Extinction rate of a population with one-way infection and gap filling

Each site of an infinite chain is empty (0) or holds a particle (1). Strings of adjacent sites change as follows:
1 → 0 at rate 1
10 → 11 at rate 1
101 → 111 at rate 0.25
Bound the gap α above the empty state: the supremum of the rates at which the mean particle number decays exponentially from every finite start.

Bounds are rounded outwards (lower ones down, upper ones up). The percentage width comes from the printed bounds.

Let [w] count the occurrences of a pattern w, with * for any site, and let a prime denote the expected rate of change. Empty sites can be eliminated, as in [10] = [1] − [11]. Then
[1]′ = −[11] + 0.25[1*1] − 0.25[111]
[11]′ = [1] − 3[11] + 1.5[1*1] − 1.5[111]
[1*1]′ = [11] − 2[1*1] − [111] + [1**1] + 0.25[1*11] − 0.75[11*1] − 0.5[1111]
[111]′ = [11] + 1.25[1*1] − 5.25[111] + 1.25[1*11] + 0.25[11*1] − 1.5[1111]

Lower bounds. These equations need not close. It is enough to find a combination F, at least a multiple of the particle number, with F′ ≤ −γF in every finite configuration; then α ≥ γ.
- F = [1] has F′ = −[11] + 0.25[1*1] − 0.25[111]. On the configurations 1, 11, 101, 111, 1001, 1011, 1101, 1111, −F′/F is 0, 0.50, −0.13, 0.67, 0, 0.25, 0.25, 0.75. In general −F′ + 0.25F = 1.25[11] + 0.25[001] ≥ 0, which does not show decay.
- F = 50[1] − 19[11] = 31[1] + 19[01] has F′ = −19[1] + 7[11] − 16[1*1] + 16[111]. On the configurations 1, 11, 101, 111, 1001, 1011, 1101, 1111, −F′/F is 0.38, 0.38, 0.54, 0.38, 0.38, 0.50, 0.50, 0.38. In general −F′ − 0.38F = 0.22[11] + 16[101] ≥ 0, so α ≥ 0.38.
- F = 30[1] − 12[11] − 4[1*1] + 3[111] = 17[1] + 9[01] + 4[001] + [011] has F′ = −12[1] + 5[11] + 1.25[1*1] − 1.25[111] − 4[1**1] + 2.75[1*11] + 3.75[11*1] − 2.5[1111]. On the configurations 1, 11, 101, 111, 1001, 1011, 1101, 1111, −F′/F is 0.40, 0.40, 0.41, 0.40, 0.47, 0.42, 0.41, 0.40. In general −F′ − 0.39F = 0.14[1] + 0.47[101] + 0.23[111] + 0.16[0010] + 4[1001] + 1.09[1011] + 0.25[1101] ≥ 0, so α ≥ 0.39.

Upper bounds. Ending the process once its particles span more than 3 sites only speeds the decay. The shapes 1, 11, 101, 111 then have the generator G = [[−2,1,0,0], [2,−3,0,1], [2,0,−4.25,1.25], [0,2,1,−4]]. The vector f = (12, 16, 11, 13) has −Gf = (8, 11, 6.5, 9) ≤ 0.693f, so α ≤ 0.693. Widths 2, 4, 6, 9, 12 with f optimized give 1.00, 0.540, 0.442, 0.4101, 0.40497 (the last in 3 s).

An F with F′ ≥ −γF likewise gives α ≤ γ. Linear programs over the patterns up to each length, verified in integers, give:
length | α ≥ | α ≤ | seconds
1 | fails (≈ −0.25) | 1.00 | 0.2
2 | 0.381 | 0.539 | 0.2
3 | 0.3994 | 0.467 | 0.2
4 | 0.4029 | 0.435 | 0.2
5 | 0.4037 | 0.420 | 0.3
6 | 0.4039 | 0.4123 | 0.6
8 | 0.40402 | 0.4064 | 9

So 0.40402 ≤ α ≤ 0.40497, a width of 0.23% of the upper bound. Of the lengths tried, 2 is the first to prove exponential extinction.